Which operators carry a lower bound: 4 electrons in 4 orbitals of CuB at 2.95 Å

CuB, with its nuclei 2.95 Å apart along z. We keep 4 electrons in 4 atom-centred combinations of RHF/def2-TZVP orbitals, and freeze the other 30. They are 1 = s(Cu), 2 = p(B→Cu), 3 = s(B), 4 = px(B).

Let a_p and b_p remove an up and a down electron from orbital p, and E_pq = a_p†a_q + b_p†b_q. Then H = Σ h_pq E_pq + ½ Σ (pq|rs) (E_pq E_rs − δ_qr E_ps) is defined by these rounded integrals, with h_pq = h_qp and (pq|rs) = (qp|rs) = (rs|pq). Any others are set to zero. That can drop small repulsion integrals, apart from their mean field, which we add to h. With that and the rounding, this H is only a model of the active space. Energies are in millihartree.
h11 = −755, h22 = −1303, h33 = −1502, h44 = −1294, h12 = −47, h13 = −53, h23 = −88
(11|11) = 288, (11|22) = 199, (11|33) = 166, (11|44) = 173, (22|22) = 464, (22|33) = 424, (22|44) = 418, (33|33) = 473, (33|44) = 452, (44|44) = 480
(12|12) = 7, (13|13) = 2, (23|23) = 77, (24|24) = 27, (34|34) = 93
(11|12) = 5, (11|13) = −5, (11|23) = 28, (22|12) = −3, (22|13) = 8, (22|23) = 39, (33|12) = −12, (33|13) = 12, (33|23) = −24, (44|12) = −8, (44|13) = 8, (44|23) = 11
(12|23) = 8, (13|23) = −7, (14|34) = 2, (24|34) = 14

E₀ is the lowest energy of this finite-basis H for N↑ = 2 up and N↓ = 2 down electrons. Write u_p = a_p†a_p and d_p = b_p†b_p for the occupations. ⟨H⟩ is linear in the moments, the expectation values of normal-ordered products, which make up the reduced density matrices (RDMs). As H is real, we can take the state to be real, so that a product and its adjoint have the same moment. We also average every state over exchanging up and down, so that ⟨d1⟩ = ⟨u1⟩ and so on. Minimizing ⟨H⟩ over all values of the moments that meet a chosen set of necessary conditions is a semidefinite program, and gives a lower bound (the variational 2-RDM method, or bootstrap).

The N-representability conditions that we impose are:
- Sum rules: ⟨(N↑ − 2)X⟩ = ⟨(N↓ − 2)X⟩ = 0, where X is 1, a_p†a_q or b_p†b_q.
- The square O†O has ⟨O†O⟩ ≥ 0 for every real combination O of the operators in a chosen basis, so that their moment matrix ⟨A†B⟩ is positive semidefinite. It has a block for each way of changing N↑ and N↓, up to exchanging them: a†a (with b†b and 1), a†b, aa, ba, a†a†, a†b†, a and a†. Complete blocks give the P (pair), Q (hole pair) and G (particle–hole) conditions.

For a cubic operator O, the three-body terms cancel in the anticommutator {O†, O} = O†O + OO†, which we take as its square. So ⟨{O†, O}⟩ ≥ 0 is one more condition on the same moments (Erdahl). Cubic operators in the basis get blocks of their own, with entries ⟨{A†, B}⟩. The blocks are a†aa (with b†ba) and b†aa, which if complete give the T2 condition, and aaa and baa, which give T1.

This H is small enough to diagonalize, so we do that first. To make a trial state, we take the main kets of the exact lowest state, and optimize and round their amplitudes. This trial state, which we don't normalize, gives an upper bound. In its kets, pq creates the singlet pair a_p†b_q† + a_q†b_p†, and pp creates a_p†b_p†.
ψ = 100|12 33⟩ + 57|22 33⟩ + 44|11 33⟩ − 19|12 44⟩ − 10|22 44⟩ − 9|13 22⟩ − 8|11 44⟩ − 7|11 22⟩ − 4|11 23⟩ − 3|33 44⟩
Its energy is U ≈ −3369.890, and its correlation energy, counted from the determinant of its most occupied natural orbitals, is 50. The orbitals hold 0.95, 1.06, 1.92 and 0.07 electrons. By the gap we mean U minus the lower bound, and by a gain or loss a rise or fall of the lower bound. We also use E₀ to judge our progress and decide when to stop.

With every linear and quadratic operator in the basis the gap is 4.50, and we keep those throughout. We start with all 140 cubic operators as well. The bound is then −3369.952, and the gap is 0.062. The question is which of our operators the bound needs, if we let the gap grow to a limit of about 3.1. Choices are made before rounding, and ties or very near ties are broken arbitrarily. Gains, losses and computed bounds follow from the rounded gaps, so a very small gain or loss shows as zero. Moments, matrix entries, weights and other diagnostics are each rounded from unrounded values, so they can disagree in the last digits, or show as zero when small. Numbers are computed in floating point unless they are called proved. Proved bounds are rounded outwards, and the windows between them come from the printed numbers, as do percentages. By the minimizer we mean the optimal moments, taken near their analytic centre if they aren't unique.

block | operators | gap without it | gap with no other cubic block
a†aa | 88 | 0.159 | 0.096
b†aa | 24 | 0.062 | 0.159
aaa | 4 | 0.062 | 4.50
baa | 24 | 0.062 | 0.159

To make the search smaller, we first try removing each whole block, largest first, and do so unless the total loss would be too great. That removes blocks a†aa, b†aa and aaa, which leaves a gap of 0.159. We then try removing each operator in turn, and drop b4a2a1, b2a3a1 and b4a3a1, which add little. That leaves a gap of 0.166. From here we remove one operator at a time. Removing an operator is like adding an infinite ε to its diagonal entry in the moment matrix. As ε grows, the bound falls at the rate Z, the operator's diagonal entry in the certificate's Gram matrix. But Z shrinks as other operators take over, at first over the range r = −Z/(dZ/dε). So Zr is a rough guide to the loss. It is usually too low, and far too low if the others can't take over fully. One extra solve gives Z and r for every operator, from the interior-point solver's Hessian on the central path at a barrier weight of gap/200. The first time, we try every removal by solving again. After that we try the four with the least Zr, five at random, and those that lost least when last tried. We take the one that loses least, and the tables show it with a random sample of the others that we tried.

With 21 operators left, the gap is 0.166. We try 21 removals, and show 9.
operator | Z | r | Zr | loss
b2a2a1 | 14 | 0.0023 | 0.032 | 0.060
b1a3a1 | 63 | 0.0010 | 0.063 | 0.115
b3a3a1 | 8.2 | 0.029 | 0.24 | 0.106
b3a4a1 | 79 | 0.00049 | 0.039 | 0.053
b2a3a2 | 43 | 0.00087 | 0.037 | 0.044
b3a3a2 | 5.0 | 0.035 | 0.18 | 0.113
b1a4a2 | 4.5 | 0.0016 | 0.007 | 0.013
b3a4a2 | 211 | 0.0016 | 0.34 | 1.779
b1a4a3 | 13 | 0.0014 | 0.018 | 0.025
We remove b1a4a2, which takes three electrons from s(Cu), p(B→Cu) and px(B). That makes b2a3a2 matter more: its loss rises from 0.044 to 0.093.
The new minimizer has ⟨a1†a3⟩ = −0.0004 (−0.0019 in ψ; coefficient −212 in ⟨H⟩, counting every term with this moment) and ⟨u4⟩ = 0.0346 (0.0340 in ψ). For A = b3a4a2, B = b1a4a2, C = b2a4a1 and D = b3a4a3,
⟨{A†, A}⟩ = 1 − ⟨u2⟩ − ⟨u3⟩ − ⟨u4⟩ + ⟨u2u4⟩ + ⟨u2d3⟩ + ⟨u3d4⟩ = 0.00095
⟨{A†, B}⟩ = −⟨a1†a3⟩ + ⟨d2a1†a3⟩ + ⟨d4a1†a3⟩ = −0.01633, ⟨{B†, B}⟩ = 1 − ⟨u1⟩ − ⟨u2⟩ − ⟨u4⟩ + ⟨u1d2⟩ + ⟨u1d4⟩ + ⟨u2u4⟩ = 0.39509
⟨{A†, C}⟩ = ⟨a1†b2†b3a2⟩ = −0.01560, ⟨{B†, C}⟩ = ⟨a1†b2†b1a2⟩ = 0.39398, ⟨{C†, C}⟩ = 1 − ⟨u1⟩ − ⟨u2⟩ − ⟨u4⟩ + ⟨u1u4⟩ + ⟨u1d2⟩ + ⟨u2d4⟩ = 0.3941
⟨{A†, D}⟩ = −⟨a2†a3⟩ + ⟨u4a2†a3⟩ + ⟨d3a2†a3⟩ = −0.00076, ⟨{B†, D}⟩ = ⟨a1†b2†b3a3⟩ = 0.03045, ⟨{C†, D}⟩ = ⟨a1†b2†b3a3⟩ = 0.03045, ⟨{D†, D}⟩ = 1 − 2⟨u3⟩ − ⟨u4⟩ + ⟨u3u4⟩ + ⟨u3d3⟩ + ⟨u3d4⟩ = 0.0035
So O = A + 0.46B − 0.4C − 0.3D has ⟨{O†, O}⟩ = −0.00025, against 0.000003 in ψ.

With 20 operators left, the gap is 0.179. We try 12 removals, and show 9.
operator | Z | r | Zr | loss
b3a2a1 | 42 | 0.00021 | 0.009 | 0.046
b2a4a1 | 2.2 | 0.019 | 0.042 | 0.065
b3a4a1 | 79 | 0.00080 | 0.063 | 0.085
b3a3a2 | 5.0 | 0.030 | 0.15 | 0.137
b4a3a2 | 54 | 0.00075 | 0.041 | 0.067
b2a4a2 | 23 | 0.0022 | 0.051 | 0.115
b1a4a3 | 12 | 0.0014 | 0.017 | 0.022
b3a4a3 | 38 | 0.0018 | 0.068 | 0.204
b4a4a3 | 139 | 0.0019 | 0.26 | 0.150
We remove b1a4a3, which takes three electrons from s(Cu), s(B) and px(B). That makes b3a3a1 matter more: its loss rises from 0.123 to 0.170.
The new minimizer has ⟨u4⟩ = 0.0363 (0.0340 in ψ) and ⟨a1†a2⟩ = 0.392 (0.395 in ψ; coefficient −188 in ⟨H⟩). For A = b2a4a3, B = b4a3a2 and C = b1a4a3,
⟨{A†, A}⟩ = 1 − ⟨u2⟩ − ⟨u3⟩ − ⟨u4⟩ + ⟨u2d3⟩ + ⟨u2d4⟩ + ⟨u3u4⟩ = 0.0011
⟨{A†, B}⟩ = −⟨a2†b4†b2a4⟩ = 0.00053, ⟨{B†, B}⟩ = 1 − ⟨u2⟩ − ⟨u3⟩ − ⟨u4⟩ + ⟨u2u3⟩ + ⟨u2d4⟩ + ⟨u3d4⟩ = 0.0007
⟨{A†, C}⟩ = −⟨a1†a2⟩ + ⟨d3a1†a2⟩ + ⟨d4a1†a2⟩ = 0.0024, ⟨{B†, C}⟩ = −⟨a1†b4†b2a4⟩ = −0.0008, ⟨{C†, C}⟩ = 1 − ⟨u1⟩ − ⟨u3⟩ − ⟨u4⟩ + ⟨u1d3⟩ + ⟨u1d4⟩ + ⟨u3u4⟩ = 0.0053
So O = A − 0.7B − 0.5C has ⟨{O†, O}⟩ = −0.00093, against 0.000009 in ψ.

With 19 operators left, the gap is 0.201. We try 13 removals, and show 7.
operator | Z | r | Zr | loss
b1a2a1 | 119 | 0.0014 | 0.17 | 0.177
b3a2a1 | 91 | 0.0011 | 0.10 | 0.083
b3a3a1 | 8.1 | 0.038 | 0.31 | 0.170
b2a4a1 | 2.0 | 0.024 | 0.048 | 0.090
b4a4a1 | 1.3 | 0.066 | 0.086 | 0.123
b2a3a2 | 46 | 0.0029 | 0.13 | 0.239
b4a4a2 | 2.4 | 0.034 | 0.082 | 0.106
We remove b3a2a1, which takes three electrons from s(Cu), p(B→Cu) and s(B). That makes b1a3a1 matter more: its loss rises from 0.278 to 0.507.
The new minimizer has ⟨u2d3⟩ = 0.497 (0.507 in ψ) and ⟨u1d3⟩ = 0.453 (0.457 in ψ). For A = b3a2a1, B = b3a3a1, C = b3a3a2 and D = b4a4a2,
⟨{A†, A}⟩ = 1 − ⟨u1⟩ − ⟨u2⟩ − ⟨u3⟩ + ⟨u1u2⟩ + ⟨u1d3⟩ + ⟨u2d3⟩ = 0.00265
⟨{A†, B}⟩ = −⟨a2†a3⟩ + ⟨u1a2†a3⟩ + ⟨d3a2†a3⟩ = 0.0270, ⟨{B†, B}⟩ = 1 − ⟨u1⟩ − 2⟨u3⟩ + ⟨u1u3⟩ + ⟨u1d3⟩ + ⟨u3d3⟩ = 0.466
⟨{A†, C}⟩ = ⟨a1†a3⟩ − ⟨u2a1†a3⟩ − ⟨d3a1†a3⟩ = 0.0006, ⟨{B†, C}⟩ = −⟨a1†a2⟩ + ⟨u3a1†a2⟩ + ⟨d3a1†a2⟩ = 0.365, ⟨{C†, C}⟩ = 1 − ⟨u2⟩ − 2⟨u3⟩ + ⟨u2u3⟩ + ⟨u2d3⟩ + ⟨u3d3⟩ = 0.507
⟨{A†, D}⟩ = −⟨a1†b3†b4a4⟩ = 0.002, ⟨{B†, D}⟩ = 0, ⟨{C†, D}⟩ = ⟨a3†b3†b4a4⟩ = −0.17, ⟨{D†, D}⟩ = 1 − ⟨u2⟩ − 2⟨u4⟩ + ⟨u2u4⟩ + ⟨u2d4⟩ + ⟨u4d4⟩ = 0.46
So O = A − 0.15B + 0.1C + 0.04D has ⟨{O†, O}⟩ = −0.0012, against 0.00024 in ψ.

With 18 operators left, the gap is 0.284. We try 13 removals, and show 6.
operator | Z | r | Zr | loss
b2a2a1 | 23 | 0.0069 | 0.16 | 0.188
b2a4a1 | 1.3 | 0.023 | 0.030 | 0.064
b3a4a1 | 51 | 0.0028 | 0.14 | 0.130
b4a4a1 | 1.3 | 0.080 | 0.10 | 0.194
b2a3a2 | 45 | 0.0092 | 0.41 | 0.327
b2a4a2 | 21 | 0.010 | 0.21 | 0.364
We remove b2a4a1, which takes three electrons from s(Cu), p(B→Cu) and px(B).
The new minimizer has ⟨u4⟩ = 0.046 (0.034 in ψ) and ⟨d3a1†a2⟩ = 0.376 (0.384 in ψ; coefficient −48 in ⟨H⟩). For A = b3a4a1, B = b3a4a2, C = b3a4a3 and D = b2a4a1,
⟨{A†, A}⟩ = 1 − ⟨u1⟩ − ⟨u3⟩ − ⟨u4⟩ + ⟨u1u4⟩ + ⟨u1d3⟩ + ⟨u3d4⟩ = 0.0052
⟨{A†, B}⟩ = −⟨a1†a2⟩ + ⟨u4a1†a2⟩ + ⟨d3a1†a2⟩ = 0.00078, ⟨{B†, B}⟩ = 1 − ⟨u2⟩ − ⟨u3⟩ − ⟨u4⟩ + ⟨u2u4⟩ + ⟨u2d3⟩ + ⟨u3d4⟩ = 0.0059
⟨{A†, C}⟩ = −⟨a1†a3⟩ + ⟨u4a1†a3⟩ + ⟨d3a1†a3⟩ = 0.00026, ⟨{B†, C}⟩ = −⟨a2†a3⟩ + ⟨u4a2†a3⟩ + ⟨d3a2†a3⟩ = 0.00527, ⟨{C†, C}⟩ = 1 − 2⟨u3⟩ − ⟨u4⟩ + ⟨u3u4⟩ + ⟨u3d3⟩ + ⟨u3d4⟩ = 0.0130
⟨{A†, D}⟩ = −⟨a2†a3⟩ + ⟨d1a2†a3⟩ + ⟨d4a2†a3⟩ = −0.0357, ⟨{B†, D}⟩ = ⟨a1†b2†b3a2⟩ = −0.0131, ⟨{C†, D}⟩ = ⟨a1†b2†b3a3⟩ = 0.0315, ⟨{D†, D}⟩ = 1 − ⟨u1⟩ − ⟨u2⟩ − ⟨u4⟩ + ⟨u1u4⟩ + ⟨u1d2⟩ + ⟨u2d4⟩ = 0.388
So O = A + 0.8B − 0.7C + 0.2D has ⟨{O†, O}⟩ = −0.0014, against 0.00043 in ψ.

With 17 operators left, the gap is 0.348. We try 10 removals, and show 7.
operator | Z | r | Zr | loss
b1a2a1 | 80 | 0.0022 | 0.18 | 0.305
b3a4a1 | 30 | 0.0020 | 0.060 | 0.069
b4a4a1 | 1.3 | 0.084 | 0.11 | 0.200
b1a3a2 | 3.7 | 0.057 | 0.21 | 0.359
b4a3a2 | 54 | 0.0041 | 0.22 | 0.527
b4a4a2 | 2.3 | 0.074 | 0.17 | 0.201
b4a4a3 | 105 | 0.0085 | 0.89 | 0.333
We remove b3a4a1, which takes three electrons from s(Cu), s(B) and px(B).
The new minimizer has ⟨u4⟩ = 0.053 (0.034 in ψ) and ⟨u2d3⟩ = 0.493 (0.507 in ψ). For A = b2a4a3, B = b4a3a2, C = b3a4a1 and D = b3a4a2,
⟨{A†, A}⟩ = 1 − ⟨u2⟩ − ⟨u3⟩ − ⟨u4⟩ + ⟨u2d3⟩ + ⟨u2d4⟩ + ⟨u3u4⟩ = 0.00238
⟨{A†, B}⟩ = −⟨a2†b4†b2a4⟩ = 0.00218, ⟨{B†, B}⟩ = 1 − ⟨u2⟩ − ⟨u3⟩ − ⟨u4⟩ + ⟨u2u3⟩ + ⟨u2d4⟩ + ⟨u3d4⟩ = 0.0055
⟨{A†, C}⟩ = ⟨a1†b3†b2a3⟩ = 0.00267, ⟨{B†, C}⟩ = 0, ⟨{C†, C}⟩ = 1 − ⟨u1⟩ − ⟨u3⟩ − ⟨u4⟩ + ⟨u1u4⟩ + ⟨u1d3⟩ + ⟨u3d4⟩ = 0.0054
⟨{A†, D}⟩ = ⟨a2†b3†b2a3⟩ = −0.00009, ⟨{B†, D}⟩ = ⟨a3†b4†b3a4⟩ = −0.0054, ⟨{C†, D}⟩ = −⟨a1†a2⟩ + ⟨u4a1†a2⟩ + ⟨d3a1†a2⟩ = −0.0004, ⟨{D†, D}⟩ = 1 − ⟨u2⟩ − ⟨u3⟩ − ⟨u4⟩ + ⟨u2u4⟩ + ⟨u2d3⟩ + ⟨u3d4⟩ = 0.0084
So O = A − 0.8B − 0.5C − 0.5D has ⟨{O†, O}⟩ = −0.0012, against 0.00024 in ψ.

With 16 operators left, the gap is 0.417. We try 10 removals, and show 8.
operator | Z | r | Zr | loss
b1a2a1 | 66 | 0.0022 | 0.15 | 0.298
b2a2a1 | 19 | 0.0085 | 0.16 | 0.167
b3a3a1 | 2.5 | 0.074 | 0.19 | 0.306
b4a4a1 | 1.2 | 0.093 | 0.11 | 0.217
b2a4a2 | 10 | 0.019 | 0.19 | 0.468
b4a4a2 | 2.1 | 0.081 | 0.17 | 0.246
b2a4a3 | 70 | 0.0071 | 0.50 | 0.979
b3a4a3 | 25 | 0.018 | 0.45 | 1.173
We remove b2a2a1, which takes three electrons from s(Cu) and p(B→Cu). That makes b4a4a2 matter more: its loss rises from 0.246 to 0.491.
The new minimizer has ⟨d2a1†a2⟩ = 0.214 (0.222 in ψ; coefficient −12 in ⟨H⟩) and ⟨u2d2⟩ = 0.128 (0.135 in ψ). For A = b1a3a1, B = b2a2a1, C = b2a3a2 and D = b1a2a1,
⟨{A†, A}⟩ = 1 − 2⟨u1⟩ − ⟨u3⟩ + ⟨u1u3⟩ + ⟨u1d1⟩ + ⟨u1d3⟩ = 0.0742
⟨{A†, B}⟩ = ⟨a1†b3†b2a2⟩ = 0.0191, ⟨{B†, B}⟩ = 1 − ⟨u1⟩ − 2⟨u2⟩ + ⟨u1u2⟩ + ⟨u1d2⟩ + ⟨u2d2⟩ = 0.0146
⟨{A†, C}⟩ = ⟨a1†b1†b2a2⟩ = 0.0935, ⟨{B†, C}⟩ = ⟨a1†a3⟩ − ⟨u2a1†a3⟩ − ⟨d2a1†a3⟩ = 0.0160, ⟨{C†, C}⟩ = 1 − 2⟨u2⟩ − ⟨u3⟩ + ⟨u2u3⟩ + ⟨u2d2⟩ + ⟨u2d3⟩ = 0.1223
⟨{A†, D}⟩ = −⟨a2†a3⟩ + ⟨u1a2†a3⟩ + ⟨d1a2†a3⟩ = −0.0066, ⟨{B†, D}⟩ = −⟨a1†a2⟩ + ⟨d1a1†a2⟩ + ⟨d2a1†a2⟩ = −0.0069, ⟨{C†, D}⟩ = −⟨a1†b1†b3a2⟩ = −0.0084, ⟨{D†, D}⟩ = 1 − 2⟨u1⟩ − ⟨u2⟩ + ⟨u1u2⟩ + ⟨u1d1⟩ + ⟨u1d2⟩ = 0.0058
So O = A − 0.8B − 0.7C − 0.6D has ⟨{O†, O}⟩ = −0.0037, against 0.0011 in ψ.

With 15 operators left, the gap is 0.584. We try 11 removals, and show 5.
operator | Z | r | Zr | loss
b3a3a1 | 1.8 | 0.075 | 0.14 | 0.212
b2a3a2 | 40 | 0.013 | 0.52 | 0.248
b3a3a2 | 1.3 | 0.089 | 0.12 | 0.218
b2a4a2 | 10 | 0.019 | 0.19 | 0.463
b3a4a2 | 144 | 0.010 | 1.4 | 2.003
We remove b3a3a1, which takes three electrons from s(Cu) and s(B).
The new minimizer has ⟨u2u3⟩ = 0.492 (0.506 in ψ) and ⟨u2d3⟩ = 0.495 (0.507 in ψ). For A = b1a3a1, B = b2a3a2, C = b3a3a1 and D = b3a3a2,
⟨{A†, A}⟩ = 1 − 2⟨u1⟩ − ⟨u3⟩ + ⟨u1u3⟩ + ⟨u1d1⟩ + ⟨u1d3⟩ = 0.07215
⟨{A†, B}⟩ = ⟨a1†b1†b2a2⟩ = 0.09334, ⟨{B†, B}⟩ = 1 − 2⟨u2⟩ − ⟨u3⟩ + ⟨u2u3⟩ + ⟨u2d2⟩ + ⟨u2d3⟩ = 0.1225
⟨{A†, C}⟩ = −⟨a1†a3⟩ + ⟨d1a1†a3⟩ + ⟨d3a1†a3⟩ = 0.0187, ⟨{B†, C}⟩ = ⟨a1†b3†b2a2⟩ = 0.0180, ⟨{C†, C}⟩ = 1 − ⟨u1⟩ − 2⟨u3⟩ + ⟨u1u3⟩ + ⟨u1d3⟩ + ⟨u3d3⟩ = 0.463
⟨{A†, D}⟩ = ⟨a1†b1†b3a2⟩ = 0.0086, ⟨{B†, D}⟩ = −⟨a2†a3⟩ + ⟨d2a2†a3⟩ + ⟨d3a2†a3⟩ = 0.0345, ⟨{C†, D}⟩ = −⟨a1†a2⟩ + ⟨u3a1†a2⟩ + ⟨d3a1†a2⟩ = 0.363, ⟨{D†, D}⟩ = 1 − ⟨u2⟩ − 2⟨u3⟩ + ⟨u2u3⟩ + ⟨u2d3⟩ + ⟨u3d3⟩ = 0.505
So O = A − 0.8B − 0.1C + 0.1D has ⟨{O†, O}⟩ = −0.0010, against 0.0013 in ψ.

With 14 operators left, the gap is 0.796. We try 7 removals, and show 6.
operator | Z | r | Zr | loss
b1a2a1 | 13 | 0.0062 | 0.081 | 0.145
b1a3a2 | 5.0 | 0.081 | 0.41 | 0.564
b2a3a2 | 27 | 0.0055 | 0.15 | 0.087
b3a3a2 | 0.063 | 0.21 | 0.013 | 0.032
b3a4a2 | 139 | 0.013 | 1.8 | 1.905
b3a4a3 | 33 | 0.026 | 0.86 | 1.135
We remove b3a3a2, which takes three electrons from p(B→Cu) and s(B).
The new minimizer has ⟨u2u3⟩ = 0.491 (0.506 in ψ) and ⟨u2d3⟩ = 0.494 (0.507 in ψ). For A = b1a3a1, B = b2a3a2, C = b1a2a1 and D = b3a3a2,
⟨{A†, A}⟩ = 1 − 2⟨u1⟩ − ⟨u3⟩ + ⟨u1u3⟩ + ⟨u1d1⟩ + ⟨u1d3⟩ = 0.07262
⟨{A†, B}⟩ = ⟨a1†b1†b2a2⟩ = 0.09363, ⟨{B†, B}⟩ = 1 − 2⟨u2⟩ − ⟨u3⟩ + ⟨u2u3⟩ + ⟨u2d2⟩ + ⟨u2d3⟩ = 0.12189
⟨{A†, C}⟩ = −⟨a2†a3⟩ + ⟨u1a2†a3⟩ + ⟨d1a2†a3⟩ = −0.00809, ⟨{B†, C}⟩ = −⟨a1†b1†b3a2⟩ = −0.00827, ⟨{C†, C}⟩ = 1 − 2⟨u1⟩ − ⟨u2⟩ + ⟨u1u2⟩ + ⟨u1d1⟩ + ⟨u1d2⟩ = 0.0065
⟨{A†, D}⟩ = ⟨a1†b1†b3a2⟩ = 0.0083, ⟨{B†, D}⟩ = −⟨a2†a3⟩ + ⟨d2a2†a3⟩ + ⟨d3a2†a3⟩ = 0.0351, ⟨{C†, D}⟩ = −⟨a1†b1†b3a3⟩ = 0.015, ⟨{D†, D}⟩ = 1 − ⟨u2⟩ − 2⟨u3⟩ + ⟨u2u3⟩ + ⟨u2d3⟩ + ⟨u3d3⟩ = 0.50
So O = A − 0.76B + 0.2C + 0.03D has ⟨{O†, O}⟩ = −0.00023, against 0.0031 in ψ.

With 13 operators left, the gap is 0.828. We try 9 removals.
operator | Z | r | Zr | loss
b1a2a1 | 14 | 0.0060 | 0.084 | 0.138
b1a3a1 | 60 | 0.010 | 0.60 | 0.631
b4a4a1 | 1.9 | 0.16 | 0.30 | 0.526
b2a3a2 | 24 | 0.0046 | 0.11 | 0.060
b4a3a2 | 51 | 0.0059 | 0.30 | 0.516
b2a4a2 | 5.3 | 0.022 | 0.12 | 0.338
b3a4a2 | 137 | 0.013 | 1.8 | 1.894
b4a4a2 | 2.9 | 0.15 | 0.44 | 0.645
b4a4a3 | 123 | 0.028 | 3.4 | 0.907
We remove b2a3a2, which takes three electrons from p(B→Cu) and s(B). That makes b1a3a2 matter more: its loss rises from 0.589 to 1.005.

With 12 operators left, the gap is 0.888. We try 8 removals.
operator | Z | r | Zr | loss
b1a2a1 | 14 | 0.0060 | 0.084 | 0.138
b1a4a1 | 10 | 0.053 | 0.53 | 1.036
b4a4a1 | 2.0 | 0.18 | 0.36 | 0.660
b1a3a2 | 6.1 | 0.15 | 0.92 | 1.005
b4a3a2 | 45 | 0.0059 | 0.27 | 0.469
b2a4a2 | 3.9 | 0.028 | 0.11 | 0.337
b3a4a2 | 135 | 0.014 | 1.9 | 2.022
b4a4a3 | 119 | 0.030 | 3.6 | 1.216
We remove b1a2a1, which takes three electrons from s(Cu) and p(B→Cu).

Next we remove these, with the gap after each: b2a4a2 → 1.360; b4a4a1 → 1.742.

With 9 operators left, the gap is 1.742. We try 6 removals.
operator | Z | r | Zr | loss
b1a3a1 | 16 | 0.017 | 0.27 | 0.448
b1a4a1 | 5.9 | 0.089 | 0.53 | 0.795
b1a3a2 | 3.9 | 0.11 | 0.43 | 0.588
b4a3a2 | 32 | 0.012 | 0.38 | 0.599
b3a4a2 | 109 | 0.021 | 2.3 | 1.55
b4a4a2 | 0.44 | 0.27 | 0.12 | 0.209
We remove b4a4a2, which takes three electrons from p(B→Cu) and px(B).

With 8 operators left, the gap is 1.951. We try 6 removals.
operator | Z | r | Zr | loss
b1a3a1 | 18 | 0.016 | 0.29 | 0.397
b1a4a1 | 5.7 | 0.084 | 0.48 | 0.745
b1a3a2 | 4.2 | 0.094 | 0.39 | 0.486
b4a3a2 | 32 | 0.012 | 0.38 | 0.579
b2a4a3 | 68 | 0.025 | 1.7 | 1.12
b4a4a3 | 107 | 0.011 | 1.2 | 0.644
We remove b1a3a1, which takes three electrons from s(Cu) and s(B).

Next we remove b1a3a2, which leaves a gap of 2.445.

With 6 operators left, the gap is 2.445. We try 6 removals.
operator | Z | r | Zr | loss
b1a4a1 | 4.6 | 0.082 | 0.38 | 0.533
b4a3a2 | 33 | 0.011 | 0.36 | 0.60
b3a4a2 | 97 | 0.017 | 1.6 | 1.30
b2a4a3 | 63 | 0.020 | 1.3 | 0.97
b3a4a3 | 34 | 0.047 | 1.6 | 1.36
b4a4a3 | 72 | 0.0058 | 0.42 | 0.163
We remove b4a4a3, which takes three electrons from s(B) and px(B).

With 5 operators left, the gap is 2.608. We try 5 removals.
operator | Z | r | Zr | loss
b1a4a1 | 4.0 | 0.077 | 0.31 | 0.46
b4a3a2 | 33 | 0.013 | 0.43 | 0.67
b3a4a2 | 90 | 0.018 | 1.6 | 1.20
b2a4a3 | 56 | 0.021 | 1.2 | 0.92
b3a4a3 | 31 | 0.045 | 1.4 | 1.25
We remove b1a4a1, which takes three electrons from s(Cu) and px(B).

We stop at four operators, the fewest that we set out to keep. The cheapest further removal, of b4a3a2, would leave a gap of 3.85. We end with these 4 cubic operators, for which the bound is −3372.96 and the gap is 3.07:
Block baa: b4a3a2, b3a4a2, b2a4a3, b3a4a3

Losses don't add. Two operators that can stand in for each other lose more together than the sum, and two that need each other lose less. We try all 6 pairs that share an orbital or a block. These are the three that lose most relative to the sum and the two that lose least:
A | B | without A | without B | without both
b4a3a2 | b3a4a2 | 0.78 | 0.81 | 1.43
b4a3a2 | b2a4a3 | 0.78 | 0.81 | 1.12
b4a3a2 | b3a4a3 | 0.78 | 0.82 | 1.43
b3a4a2 | b2a4a3 | 0.81 | 0.81 | 1.43
b3a4a2 | b3a4a3 | 0.81 | 0.82 | 0.85

For comparison, a greedy search upwards from no cubic operators picks these, with the gap after each: b2†a2a1 and b4†a4a1 → 3.92; b3†a2a1 and b3†a3a1 → 3.07.

The dual solution is a certificate: it writes ⟨H⟩ as the bound plus nonnegative terms, such as weighted squares. A term's slack is its value in ψ, so the slacks add up to the gap and show where the bound, or ψ, falls short. In a tight certificate, an operator's square can therefore have a large weight only if the operator nearly annihilates ψ. A certificate's split into squares isn't unique, so squares that we quote in different places can come from different splits.

The sum-of-squares certificate for the conditions that we chose, rounded to rational numbers and verified in exact arithmetic, proves E₀ ≥ −3372.96. These are some of its main squares:
weight | operator | slack
328 | a3†b3† + 0.26 a2†b2† + 0.21 a4†b4† + 0.14 a2†b3† + … | 0.42
220 | a3†b3 + 0.26 a2†b1 + 0.25 a1†b3 + 0.25 a2†b3 + … | 0.66
199 | b1a1 − 0.19 b2a1 − 0.19 b1a2 − 0.08 b2a2 + … | 0.23
123 | b4a4 + 0.18 b3a3 + 0.07 b2a2 − 0.03 b3a1 + … | 0.08
104 | a1†b1† + 0.31 a1†b2† + 0.31 a2†b1† + 0.14 a2†b2† + … | 0.06
44 | a1†b2 − 0.66 a1†b1 − 0.32 a3†b2 − 0.18 a2†b2 + … | 0.13
To see why a3†b3† and a4†b4† go together, note that a3†b3†|12 44⟩ = a4†b4†|12 33⟩. These kets have amplitudes −19 and 100 in ψ, so they cancel in a3†b3† + 0.19 a4†b4†. Its square averages to 0.0022 in ψ, against 0.036 for a3†b3† alone.
Note that b1a1|11 33⟩ = b2a1|12 33⟩. These kets have amplitudes 44 and 100 in ψ, so they cancel in b1a1 − 0.44 b2a1. Its square averages to 0.0054 in ψ, against 0.079 for b1a1 alone.
Note that b4a4|12 44⟩ = b3a3|12 33⟩. These kets have amplitudes −19 and 100 in ψ, so they cancel in b4a4 + 0.19 b3a3. Its square averages to 0.00039 in ψ, against 0.034 for b4a4 alone.

With the trial state, we have proved −3372.96 ≤ E₀ ≤ −3369.88, a window of 3.08, or 6.2% of ψ's correlation energy. Our earlier diagonalization gave E₀ ≈ −3369.94, so the lower bound is off by 3.02 and the upper by 0.06.